The lowest band of a two-dimensional electron in a reversing magnetic field

H = −∂²/∂x² + (−i∂/∂y − A(x))² + V(x) acts in the continuum plane. The field B = A′ is −1 for x < 0, 0.5 for 0 < x < 0.5 and 1 for x > 0.5, and A(0) = 0. V is 0.5 for 0 < x < 0.5, and otherwise 0. Enclose E, the bottom of the spectrum.

Bounds are rounded outwards (lower ones down, upper ones up), and the least values of G and the parabolas' minima are rounded down. Gaps come from the printed numbers.

Here A = −x, ½x and x − 0.25 in turn. For ψ = e^(iky)f(x), the potential for f is (A − k)² + V, with lowest level E(k). The commutator of the two velocities gives H ≥ B + V ≥ −1. Dropping the field altogether gives 0.

From above, take f = 9 − x² on −3 < x < 3, and 0 elsewhere.
x | ∫f² | ∫f′² | ∫Af² | ∫A²f²
−3 to 0 | 648/5 | 36 | 243/2 | 5832/35
0 to 0.5 | 6361/160 | 1/6 | 3781/768 | 14621/17920
0.5 to 3 | 2875/32 | 215/6 | 17125/192 | ≈113.153
The best k is ⟨A⟩ ≈ 0.83185, with energy 0.2778 + 1.0826 − 0.6920 + 0.0767 (the last from V), so E ≤ 0.746.

At k = 0.7, for any continuous F, expanding ∫(f′ + Ff)² ≥ 0 bounds E(k) by the least of G = F′ − F² + (A − 0.7)² + V.
x | F | G | least
below −1.5 | 0.39 + 0.9x | 1.2379 + 0.698x + 0.19x² | 0.596
−1.5 to −1.25 | 0.36 + 0.88x | 1.2404 + 0.7664x + 0.2256x² | 0.598
−1.25 to −1 | 0.31 + 0.84x | 1.2339 + 0.8792x + 0.2944x² | 0.594
−1 to −0.75 | 0.27 + 0.8x | 1.2171 + 0.968x + 0.36x² | 0.609
−0.75 to −0.5 | 0.18 + 0.68x | 1.1376 + 1.1552x + 0.5376x² | 0.573
−0.5 to −0.25 | 0.12 + 0.56x | 1.0356 + 1.2656x + 0.6864x² | 0.574
−0.25 to 0 | 0.08 + 0.4x | 0.8836 + 1.336x + 0.84x² | 0.602
0 to 0.25 | 0.08 − 0.24x | 0.7436 − 0.6616x + 0.1924x² | 0.590
0.25 to 0.5 | 0.05 − 0.12x | 0.8675 − 0.688x + 0.2356x² | 0.582
0.5 to 0.75 | −0.29 + 0.56x | 1.3784 − 1.5752x + 0.6864x² | 0.583
0.75 to 1 | −0.38 + 0.68x | 1.4381 − 1.3832x + 0.5376x² | 0.592
1 to 1.25 | −0.42 + 0.72x | 1.4461 − 1.2952x + 0.4816x² | 0.579
1.25 to 1.5 | −0.42 + 0.72x | 1.4461 − 1.2952x + 0.4816x² | 0.575
1.5 to 1.75 | −0.42 + 0.72x | 1.4461 − 1.2952x + 0.4816x² | 0.586
1.75 to 2 | −0.28 + 0.64x | 1.4641 − 1.5416x + 0.5904x² | 0.574
above 2 | −1 + x | 0.9025 + 0.1x | 1.102
So E(0.7) ≥ 0.573, against an uncertified estimate of 0.658.

Outside −2.5 ≤ k ≤ 2.75, |A − k| ≥ 2.5 for 0 ≤ x ≤ 0.5. Any zero of A − k then has 2.5 magnetic lengths of uniform field on each side. Cut out with Neumann ends, that oscillator starts above 0.98|B|, and the potential is higher everywhere else, so E(k) ≥ 0.98. In between, E(k) − k² is a minimum of functions linear in k, so it's concave and lies above its chords. Fine step potentials bound E(k) at each node:
k | E(k) ≥ | parabola below E back to the last node (rounded) | its minimum
−2.5 | 9.148 | – | –
0.3 | 0.766 | k² − 0.7936k + 0.9141 | 0.766 at 0.3
0.6 | 0.665 | k² − 1.2367k + 1.0470 | 0.665 at 0.6
0.7 | 0.657 | k² − 1.3800k + 1.1330 | 0.656 at 0.69
0.79 | 0.660 | k² − 1.4567k + 1.1867 | 0.656 at 0.728
1 | 0.696 | k² − 1.6186k + 1.3146 | 0.659 at 0.81
1.2 | 0.757 | k² − 1.8950k + 1.5910 | 0.696 at 1
1.8 | 0.940 | k² − 2.6950k + 2.5510 | 0.735 at 1.35
2.75 | 0.999 | k² − 4.4879k + 5.7782 | 0.742 at 2.24
The weakest stretch, 0.7 to 0.79, gives E ≥ 0.656.

Finite elements at k = 0.717 give E ≤ 0.657863. Adding nodes where the bound is weakest, with each E(k) bounded to five places:
nodes | weakest k | lower | gap/max abs(B) | seconds
2 | 0.90 | −2.5 | 3.2 | 0.9
4 | 0.46 | 0.40 | 0.26 | 1
7 | 0.79 | 0.6506 | 0.0073 | 2
11 | 0.72 | 0.657795 | 6.8e-5 | 4
With 11 nodes, the parabolas stay above the unrounded upper bound outside [0.6, 0.79], so any minimizing k lies there.

At k = 0.717, ⟨x⟩ ≈ 0.10, ⟨(A − k)²⟩ ≈ 0.299 and E″ ≈ 1.1, and the regions hold 0.4699, 0.1669 and 0.3632 of the state (uncertified). The band dips at least 0.342 below the bulk Landau level 1.